Ground state of a quantum graph with one independent loop and five Dirichlet ends

The wires are AL, CF, GH, GJ, HK, JL, DO, FO, FO, JO, LO of length 1; AB, AC, CD, CE, DG, HI of length 2. On each, the Hamiltonian is −d²/dx². At an end marked O, ψ = 0. At the vertices A to L, ψ is continuous and its outgoing slopes add up to zero. Bound the lowest level λ₁.

Bounds are rounded outwards (lower ones down, upper ones up), and the tabulated energies are rounded up. Gaps come from the printed bounds.

The total length is 23, and cutting AB, CE, GH, HI or HK would isolate a part from O, so rearrangement onto an interval with one free end gives λ₁ ≥ π²/2116 ≥ 0.00466.

The torsion function w solves −w″ = 1. Its vertex values, named after the vertices, obey Σ(own − neighbour's)/ℓ = Σℓ/2, summed over a vertex's wires, of lengths ℓ:

4A − B − C − 2L = 5
−A + B = 2
−A + 5C − D − E − 2F = 7
−C + 4D − G = 5
−C + E = 2
−2C + 6F = 3
−D + 5G − 2H − 2J = 4
−2G + 5H − I − 2K = 4
−H + I = 2
−2G + 6J − 2L = 3
−2H + 2K = 1
−2A − 2J + 6L = 3

So (A, B, C, D, E, F, G, H, I, J, K, L) = (2139, 2687, 1887, 1411, 2435, 766, 2387, 3346, 3894, 1368, 3483, 1306)/274.

wire | ℓ | w, with x from the first end | maximum | ∫w | ∫w²
AB | 2 | 2139/274 + 2x − x²/2 | 9.807 at B | 18.28 | 167.79
AC | 2 | 2139/274 + 74x/137 − x²/2 | 7.952 at x = 74/137 | 15.36 | 118.15
AL | 1 | 2139/274 − 348x/137 − x²/2 | 7.807 at A | 6.37 | 41.35
CD | 2 | 1887/274 + 18x/137 − x²/2 | 6.895 at x = 18/137 | 12.70 | 81.23
CE | 2 | 1887/274 + 2x − x²/2 | 8.887 at E | 16.44 | 135.85
CF | 1 | 1887/274 − 492x/137 − x²/2 | 6.887 at C | 4.92 | 25.65
DG | 2 | 1411/274 + 381x/137 − x²/2 | 8.712 at G | 14.53 | 107.69
GH | 1 | 2387/274 + 4x − x²/2 | 12.21 at H | 10.55 | 112.22
GJ | 1 | 2387/274 − 441x/137 − x²/2 | 8.712 at G | 6.94 | 49.26
HI | 2 | 1673/137 + 2x − x²/2 | 14.212 at I | 27.09 | 367.65
HK | 1 | 1673/137 + x − x²/2 | 12.71 at K | 12.55 | 157.40
JL | 1 | 684/137 + 75x/274 − x²/2 | 5.030 at x = 75/274 | 4.96 | 24.64
DO | 1 | 1411/274 − 637x/137 − x²/2 | 5.150 at D | 2.66 | 9.28
FO | 1 | 383/137 − 629x/274 − x²/2 | 2.796 at F | 1.48 | 2.85
FO | 1 | 383/137 − 629x/274 − x²/2 | 2.796 at F | 1.48 | 2.85
JO | 1 | 684/137 − 1231x/274 − x²/2 | 4.993 at J | 2.58 | 8.73
LO | 1 | 653/137 − 1169x/274 − x²/2 | 4.766 at L | 2.47 | 7.98

For a positive function, the least value of −w″/w is a lower bound (Barta), so λ₁ ≥ 1/max w ≥ 0.07036. As a trial state, w gives λ₁ ≤ ∫w/∫w² ≈ 161.4/1421, at most 0.1136.

Grounding one more vertex (ψ = 0 there) gives a lowest level of at most λ₂. The new torsion function peaks at 12.91 for A, 13.64 for B, 12.95 for C, 11.80 for D, 13.76 for E, 13.90 for F, 8.309 for G, 8.736 for H, 9.178 for I, 21/2 for J, 154/17 for K and 213/17 for L. With G grounded it has A = 1798/285, B = 2368/285, C = 541/95, D = 254/95, E = 731/95, F = 1367/570, H = 7/2, I = 11/2, J = 877/570, K = 4, L = 296/95 and peaks at B, so Barta gives λ₂ ≥ 0.120.

The energy of w is 161.4/1421 ≈ 0.11358, and its variance is 23/1421 − 0.11358² ≈ 0.00329. Temple's bound is 0.11358 − 0.00329/(0.12 − 0.11358), which leaves nothing. Each further step solves −v″ = w and replaces w by v. The table gives its energy and variance, and Temple's bound both with λ₂ ≥ 0.12 and with λ₂ ≥ 0.174, which an exact count of levels proves.

step | upper | variance | lower, with 0.12 | with 0.174 | smaller gap/upper | time so far
1 | 0.1136 | 0.00329 | no bound | 0.0591 | 48% | <1 ms
2 | 0.1061 | 0.000253 | 0.0878 | 0.1023 | 3.6% | 2 ms
3 | 0.10394 | 8.4×10⁻⁵ | 0.0987 | 0.1027 | 1.2% | 5 ms
4 | 0.10317 | 2.93×10⁻⁵ | 0.10142 | 0.10275 | 0.41% | 7 ms

With the bound on λ₂ at 1.69 times the last energy, this converges slowly. On a wire of length ℓ, a solution of energy k² is fixed by its end values, which allows an exact count. The number of levels below k² is Σ⌊kℓ/π⌋ plus the number of negative Gaussian pivots of the vertex matrix with diagonal Σ cot kℓ and off-diagonals −1/sin kℓ.

Here every kℓ is below π, so only the pivots count.

k | pivots, A to L | count
0.3205 | 5.69, 0.849, 6.26, 5.25, 0.855, 6.30, 6.78, 5.88, 0.865, 6.97, 0.134, 0.018 | 0
0.3206 | 5.69, 0.849, 6.26, 5.24, 0.855, 6.30, 6.78, 5.88, 0.864, 6.97, 0.133, −0.012 | 1

The count alone gives 0.102720 ≤ λ₁ ≤ 0.102785. The iteration's best lower bound is sharper, so in all 0.10275 ≤ λ₁ ≤ 0.102785.